Anticommuting sets for six Pauli strings on two qubits

Each site has a spin ½ with Pauli matrices X, Y, Z, and a string is a product of these. Enclose the lowest eigenvalue E₀ of
  (a) H = −Y₂ + X₁X₂ + X₁Z₂ − 3Y₁Z₂ − 2X₁Y₂ + Z₁Y₂
  (b) H = −2Y₂ + 2X₁X₂ − 3X₁Z₂ − 2Y₁Z₂ − 3X₁Y₂ − 2Z₁Y₂
  (c) H = 2Y₂ + X₁X₂ − X₁Z₂ + 2Y₁Z₂ + X₁Y₂ + 4Z₁Y₂

Bounds are rounded outwards (lower ones down, upper ones up). Percentages come from the rounded numbers as printed.

(a) Giving each term its own lowest eigenvalue, E₀ ≥ −9. These terms anticommute:
  Y₂ with X₁X₂, X₁Z₂, Y₁Z₂
  X₁X₂ with X₁Z₂, X₁Y₂
  X₁Z₂ with Y₁Z₂, X₁Y₂
  X₁Y₂ with Z₁Y₂
A sum Σ aP of mutually anticommuting strings squares to Σ a², so it is at least −√(Σ a²). Splitting the terms into such groups,
  X₁Z₂ − 3Y₁Z₂ − Y₂ ≥ −√(1 + 9 + 1) = −√11
  −2X₁Y₂ + Z₁Y₂ ≥ −√(4 + 1) = −√5
  X₁X₂ ≥ −1
and E₀ ≥ −1 − √5 − √11 ≥ −6.5527.

Putting a = ⟨P⟩ gives Σ⟨P⟩² ≤ 1 on any such set. These inequalities can be added with weights, even where the sets overlap. The weighted sets
  7 × {Y₂, X₁Z₂, Y₁Z₂}
  3 × {X₁X₂, X₁Z₂, X₁Y₂}
  3 × {X₁Y₂, Z₁Y₂}
add up to 7⟨Y₂⟩² + 3⟨X₁X₂⟩² + 10⟨X₁Z₂⟩² + 7⟨Y₁Z₂⟩² + 6⟨X₁Y₂⟩² + 3⟨Z₁Y₂⟩² ≤ 13. By Cauchy–Schwarz, with each squared coupling divided by its coefficient in that sum,
  ⟨H⟩² ≤ 13·(1/7 + 1/3 + 1/10 + 9/7 + 4/6 + 1/3) = 7813/210,
so E₀ ≥ −6.0996.

For an upper bound, take the state (unnormalized, with Z = 1 on ↑):
  −4i|↑↑⟩ + (−2 + 4i)|↑↓⟩ + 5|↓↑⟩ + (3 + 4i)|↓↓⟩ on sites 1 and 2, with ⟨Y₂⟩ = 12/43, ⟨X₁X₂⟩ = −26/43, ⟨X₁Y₂⟩ = 32/43, ⟨X₁Z₂⟩ = −10/43, ⟨Y₁Z₂⟩ = 40/43, ⟨Z₁Y₂⟩ = −28/43
This gives ⟨H⟩ = −12/43 − 26/43 − 10/43 − 3·(40/43) − 2·(32/43) − 28/43 = −260/43 ≤ −6.0465.

Hence −6.0996 ≤ E₀ ≤ −6.0465, a gap of 0.88% of the trial energy's depth below the spectrum's mean (at 0). Numerically (uncertified) E₀ ≈ −6.0609, so the lower bound has 73% of the slack. In the numerical ground state the sets have Σ⟨P⟩² ≈ 1.00, 0.97, 0.99. Equality in the bound would need, among other things, ⟨Y₂⟩ ≈ 0.30 and ⟨X₁X₂⟩ ≈ −0.71, where that state has 0.26 and −0.67.

(b) Term by term, E₀ ≥ −14. Grouping the terms,
  2X₁X₂ − 3X₁Z₂ − 3X₁Y₂ ≥ −√(4 + 9 + 9) = −√22
  −2Y₁Z₂ − 2Y₂ ≥ −√(4 + 4) = −2√2
  −2Z₁Y₂ ≥ −2
and E₀ ≥ −2 − 2√2 − √22 ≥ −9.5189.

The weighted sets
  1 × {Y₂, X₁X₂, X₁Z₂}
  6 × {Y₂, X₁Z₂, Y₁Z₂}
  5 × {X₁X₂, X₁Z₂, X₁Y₂}
  5 × {X₁Y₂, Z₁Y₂}
add up to 7⟨Y₂⟩² + 6⟨X₁X₂⟩² + 12⟨X₁Z₂⟩² + 6⟨Y₁Z₂⟩² + 10⟨X₁Y₂⟩² + 5⟨Z₁Y₂⟩² ≤ 17. By Cauchy–Schwarz,
  ⟨H⟩² ≤ 17·(4/7 + 4/6 + 9/12 + 4/6 + 9/10 + 4/5) = 31093/420,
so E₀ ≥ −8.6042.

For an upper bound, take the state:
  6|↑↑⟩ + (−3 + 5i)|↑↓⟩ + (6 + 2i)|↓↑⟩ + (1 + i)|↓↓⟩ on sites 1 and 2, with ⟨Y₂⟩ = ⟨X₁Z₂⟩ = 17/28, ⟨X₁X₂⟩ = −1/28, ⟨X₁Y₂⟩ = 3/4, ⟨Y₁Z₂⟩ = 5/14, ⟨Z₁Y₂⟩ = 13/28
This gives ⟨H⟩ = −2·(17/28) + 2·(−1/28) − 3·(17/28) − 2·(5/14) − 3·(3/4) − 2·(13/28) = −7.

Hence −8.6042 ≤ E₀ ≤ −7, a gap of 23% of the trial energy's depth below the spectrum's mean (at 0). Numerically E₀ ≈ −7.0306, so the lower bound has 98% of the slack. In the ground state the sets have Σ⟨P⟩² ≈ 0.76, 0.88, 0.90, 0.80. Equality in the bound would need, among other things, ⟨X₁X₂⟩ ≈ −0.66, ⟨Z₁Y₂⟩ ≈ 0.79 and ⟨Y₁Z₂⟩ ≈ 0.66, where that state has −0.05, 0.47 and 0.34.

(c) Term by term, E₀ ≥ −11. Grouping the terms,
  −X₁Z₂ + 2Y₁Z₂ + 2Y₂ ≥ −√(1 + 4 + 4) = −3
  X₁Y₂ + 4Z₁Y₂ ≥ −√(1 + 16) = −√17
  X₁X₂ ≥ −1
and E₀ ≥ −4 − √17 ≥ −8.1232.

The weighted sets
  2 × {Y₂, X₁X₂, X₁Z₂}
  4 × {Y₂, X₁Z₂, Y₁Z₂}
  7 × {X₁Y₂, Z₁Y₂}
add up to 6⟨Y₂⟩² + 2⟨X₁X₂⟩² + 6⟨X₁Z₂⟩² + 4⟨Y₁Z₂⟩² + 7⟨X₁Y₂⟩² + 7⟨Z₁Y₂⟩² ≤ 13. By Cauchy–Schwarz,
  ⟨H⟩² ≤ 13·(4/6 + 1/2 + 1/6 + 4/4 + 1/7 + 16/7) = 1300/21,
so E₀ ≥ −7.8680.

For an upper bound, take the state:
  (1 − 7i)|↑↑⟩ − 7|↑↓⟩ + (−1 − 3i)|↓↑⟩ + (1 − 2i)|↓↓⟩ on sites 1 and 2, with ⟨Y₂⟩ = −44/57, ⟨X₁X₂⟩ = 22/57, ⟨X₁Y₂⟩ = −16/57, ⟨X₁Z₂⟩ = 9/19, ⟨Y₁Z₂⟩ = −8/19, ⟨Z₁Y₂⟩ = −18/19
This gives ⟨H⟩ = 2·(−44/57) + 22/57 − 9/19 + 2·(−8/19) − 16/57 + 4·(−18/19) = −373/57 ≤ −6.5438.

Hence −7.8680 ≤ E₀ ≤ −6.5438, a gap of 20% of the trial energy's depth below the spectrum's mean (at 0). Numerically E₀ ≈ −6.5826, so the lower bound has 97% of the slack. In the ground state the sets have Σ⟨P⟩² ≈ 0.97, 0.99, 1.00. Equality in the bound would need, among other things, ⟨X₁X₂⟩ ≈ −0.83, ⟨Y₁Z₂⟩ ≈ −0.83 and ⟨X₁Y₂⟩ ≈ −0.24, where that state has 0.40, −0.42 and −0.26.